Temple and Schur bounds for Cr₃Cu as a square with coupled diagonals

Sites 1, 2, 4 are Cr³⁺ (s = 3/2); site 3 is Cu²⁺ (s = 1/2). H = Σ J Sᵢ·Sⱼ over 6 bonds (model values, cm⁻¹):
J = 24 on 2–3
J = 20 on 3–4
J = 12 on 1–2, 1–4
J = 10 on 1–3
J = 4 on 2–4
Bound E(S), the lowest energy of total spin S, and find the ground state's spin.

Bounds are rounded outwards (lower ones down, upper ones up), and the terms of Schur's sum are rounded up. Errors and differences come from the printed numbers.

With S(…) summing spins, H is H₀ = 4 S₂·S₄ + 20 S(2,4)·S₃ + 12 S₁·S(2,3,4) plus V = −2 S₁·S₃ + 4 S₂·S₃. If S(2,4) and S(2,3,4) have spins a and b, H₀ has Kambe's levels ε = −8 a(a+1) + 4 b(b+1) + 6 S(S+1) − 45. Piece by piece,
  −2 S₁·S₃ ≥ −2×(3/2)×(1/2) = −1.5
  4 S₂·S₃ ≥ −4×(1/2)×(3/2 + 1) = −5
So V ≥ −1.5 − 5 = −6.5.

By Weyl, a sector's nth level is at least its nth ε − 6.5; ρ is this bound for n = 2. Its first Kambe state has ⟨H⟩ = η ≥ E, where each bond of V adds J × projection factors × the dot product of the groups it joins. V's squared elements w to other states follow from 6j symbols, and only nonzero ones are listed. Temple gives E ≥ η − Σw/(ρ − η) if η < ρ. The Schur complement gives E ≥ L if L < ρ and Σ w/(ε − 6.5 − L) ≤ η − L.

S = 1, 6 multiplets: (a, b) = (3, 5/2) at ε = −94, (2, 3/2) at −66, (1, 1/2) at −46, (2, 5/2) at −46, …
  η = −94 − 2×(−1/7)×(−21/4) + 4×(1/2)×(−2) = −99.5, and ρ = −72.5.
  To (2, 5/2) at −46: w = 4²×7/16 = 7
  Temple: E ≥ −99.5 − 7/27 ≥ −99.760.
  Schur: L = −99.649 works, as 7/47.149 ≤ 0.1485 ≤ 0.149.

S = 0, 2 multiplets: (a, b) = (2, 3/2) at ε = −78, (1, 3/2) at −46.
  η = −78 − 2×(−1/5)×(−15/4) + 4×(1/2)×(−3/2) = −82.5, and ρ = −52.5.
  To (1, 3/2) at −46: w = 4²×3/4 = 12
  Temple: E ≥ −82.5 − 12/30 ≥ −82.900.
  Schur: L = −82.895 works, as 12/30.395 ≤ 0.3949 ≤ 0.395.

Diagonalization certifies −99.621376 ≤ E(1) ≤ −99.621375. Errors from that upper end, relative to η − E ≈ −99.5 + 99.621375 = 0.121375, with Schur and Ritz keeping the lowest Kambe states exactly:
  Weyl: ≥ −100.5 (724%)
  Temple: ≥ −99.760 (114%)
  1 state: ≥ −99.649 (23%), ≤ −99.5 (100%)
  2 states: ≥ −99.649 (23%), ≤ −99.500 (100%)
  4 states: ≥ −99.621376 (<0.01%), ≤ −99.621374 (<0.01%)
Second-order perturbation theory, −99.5 − 7/48 ≈ −99.646, is too low by 20% of η − E.

For other spins Weyl gives E(2) ≥ −76.5 from (3, 5/2), E(3) ≥ −40.5 from (3, 5/2), E(4) ≥ 7.5 from (3, 5/2), and no less for the rest. So S = 1 is lowest, by between −82.895 + 99.621375 = 16.726375 and −82.5 + 99.621376 = 17.121376 cm⁻¹.